Handy–Bessis bounds for the potential 5x⁶ − 4x⁴ + 20x² on −1 < x < 1

A particle is held in −1 < x < 1 by hard walls, where ψ = 0. It has H = p² + V, with V = 5x⁶ − 4x⁴ + 20x² and ħ = 2m = 1. Bound the lowest level, E₀.

Bounds, including derived ones, are rounded outwards (lower ones down, upper ones up). Widths and widening factors come from the printed numbers.

The lowest state has no node, so μₜ = ∫xᵗψ dx are the moments of a positive measure. For a test function h, (H − E)h = R with
  R = −h″ + (5x⁶ − 4x⁴ + 20x² − E)h.
At E = E₀, ∫Rψ dx = −σh(−1) − σh(1), where σ = |ψ′| at x = 1. Taking h = xᵗ for even t gives
  5μₜ₊₆ − 4μₜ₊₄ + 20μₜ₊₂ − Eμₜ − t(t − 1)μₜ₋₂ + 2σ = 0
With μ₀ = 1, in terms of E, μ₂, μ₄ and μ₆,
  σ = 0.5E − 10μ₂ + 2μ₄ − 2.5μ₆
  μ₈ = 0.4 − 0.2E + 4μ₂ + 0.2Eμ₂ − 4.8μ₄ + 1.8μ₆
  μ₁₀ = 0.32 − 0.36E + 9.6μ₂ + 0.16Eμ₂ − 4.64μ₄ + 0.2Eμ₄ − 1.56μ₆
  μ₁₂ = −1.344 + 0.312E − 4.32μ₂ − 0.672Eμ₂ + 20.688μ₄ + 0.16Eμ₄ − 7.448μ₆ + 0.2Eμ₆
  μ₁₄ = (−1472 + 981E − 25E² − 23660μ₂ − 236Eμ₂ + 25E²μ₂ + 21444μ₄ − 1020Eμ₄ + 7801μ₆ + 325Eμ₆)/625

Their Hankel matrix must be positive, also when weighted by 1 − x². For instance,
  μ₄μ₈ − μ₆² = 0.4μ₄ − 0.2Eμ₄ + 4μ₂μ₄ + 0.2Eμ₂μ₄ − 4.8μ₄² + 1.8μ₄μ₆ − μ₆² ≥ 0
Where that fails, some h has R > 0 and is not negative at a wall, which the integral above forbids at E₀. At E = 1.7,
  h = −x² + 1.1
  h″ = −2
  R = −5x⁸ + 9.5x⁶ − 24.4x⁴ + 23.7x² + 0.13
R is positive for −1 < x < 1, with minimum 0.13 at x = 0. As h > 0 too, the local energy E + R/h exceeds E, and E₀ > 1.7 (Barta).
At E = 4.5,
  h = x⁸ − 5x⁶ + 9x⁴ − 8.98x² + 3.986
  h″ = 56x⁶ − 150x⁴ + 108x² − 17.96
  R = 5x¹⁴ − 29x¹² + 85x¹⁰ − 185.4x⁸ + 202.35x⁶ − 86.044x⁴ + 12.13x² + 0.023
R is positive for −1 < x < 1, with minimum 0.018 at x ≈ ±0.592. Also h > 0, so E₀ > 4.5.
At E = 7,
  h = −x⁴ + 2x² − 0.95
  h″ = −12x² + 4
  R = −5x¹⁰ + 14x⁸ − 32.75x⁶ + 50.8x⁴ − 21x² + 2.65
R is positive for −1 < x < 1, with minimum 0.11 at x ≈ ±0.516. Here h(1) = 0.05, and h changes sign at x ≈ ±0.881. Kept only where h < 0, so that hR < 0, the test function is a trial state of energy below E, so E₀ < 7.
At E = 4.73,
  h = −x⁸ + 3.5x⁶ − 5.5x⁴ + 5.27x² − 2.265
  h″ = −56x⁶ + 105x⁴ − 66x² + 10.54
  R = −5x¹⁴ + 21.5x¹² − 61.5x¹⁰ + 123.08x⁸ − 102.96x⁶ + 35.475x⁴ − 4.2271x² + 0.17345
R is positive for −1 < x < 1, with minimum 0.013 at x ≈ ±0.300. Here h(1) = 0.005, and h changes sign just inside the walls, so E₀ < 4.73.
The table has the best bounds found as more moments are used, each with an exactly checked h. Diagonalization guides the search for E. The interval's width is relative to the first excitation energy, E₁ − E₀ ≈ 10.3.

moments up to | largest parity block | E₀ | width | seconds
x⁶ | 2 | ≥ −0.1 | — | 0.03
x⁸ | 3 | ≥ 1.9 | — | 0.03
x¹⁰ | 3 | [2.8, 6.4] | 0.35 | 0.03
x¹² | 4 | [4.36, 5.2] | 0.082 | 0.04
x¹⁴ | 4 | [4.54, 4.71] | 0.017 | 0.04
x¹⁶ | 5 | [4.631, 4.654] | 0.0022 | 0.04
x²⁰ | 6 | [4.64006, 4.64044] | 3.7×10⁻⁵ | 0.05
x²⁴ | 7 | [4.6402206, 4.6402250] | 4.3×10⁻⁷ | 0.07
x²⁸ | 8 | [4.6402225, 4.6402226] | 9.7×10⁻⁹ | 0.08

With moments up to x¹²: leaving out the matrix weighted by 1 − x² widens the interval to [2.8, 5.6], by a factor of 3.3.

E₀ is concave in the coefficient of x² in V, with slope ⟨x²⟩. The same method gives E₀ ≥ 4.345519 at 17 and E₀ ≥ 4.923109 at 23. The chords to E₀ ≤ 4.6402226 at 20 put ⟨x²⟩ in [0.0942, 0.0983], and diagonalization gives 0.0962.

Let E* be the lowest level for odd states. With test functions x h,
  R = −h″ − 2x⁻¹h′ + (5x⁶ − 4x⁴ + 20x² − E)h
  5μₜ₊₆ − 4μₜ₊₄ + 20μₜ₊₂ − Eμₜ − t(t + 1)μₜ₋₂ + 2σ = 0
  σ = 0.5E − 10μ₂ + 2μ₄ − 2.5μ₆
  μ₈ = 1.2 − 0.2E + 4μ₂ + 0.2Eμ₂ − 4.8μ₄ + 1.8μ₆
  μ₁₀ = 0.96 − 0.36E + 11.2μ₂ + 0.16Eμ₂ − 4.64μ₄ + 0.2Eμ₄ − 1.56μ₆
At E = 14.5,
  h = x⁸ − 4.3x⁶ + 7.5x⁴ − 7.14x² + 2.945
  h′ = 8x⁷ − 25.8x⁵ + 30x³ − 14.28x
  h″ = 56x⁶ − 129x⁴ + 90x² − 14.28
  R = 5x¹⁴ − 25.5x¹² + 74.7x¹⁰ − 166.2x⁸ + 183.635x⁶ − 82.73x⁴ + 12.43x² + 0.1375
R is positive for −1 < x < 1, with minimum 0.039 at x ≈ ±0.633. Also h > 0, so E* > 14.5.
At E = 15.15,
  h = −x⁸ + 4x⁶ − 7x⁴ + 6.79x² − 2.787
  h′ = −8x⁷ + 24x⁵ − 28x³ + 13.58x
  h″ = −56x⁶ + 120x⁴ − 84x² + 13.58
  R = −5x¹⁴ + 24x¹² − 71x¹⁰ + 157.1x⁸ − 169.695x⁶ + 84.998x⁴ − 18.6085x² + 1.48305
R is positive for −1 < x < 1, with minimum 0.030 at x ≈ ±0.465. Here h(1) = 0.003, and h changes sign just inside the walls, so E* < 15.15.
Moments up to x²⁸ put E* in [14.9494813, 14.9494815], and E* − E₀ in [10.3092587, 10.3092590].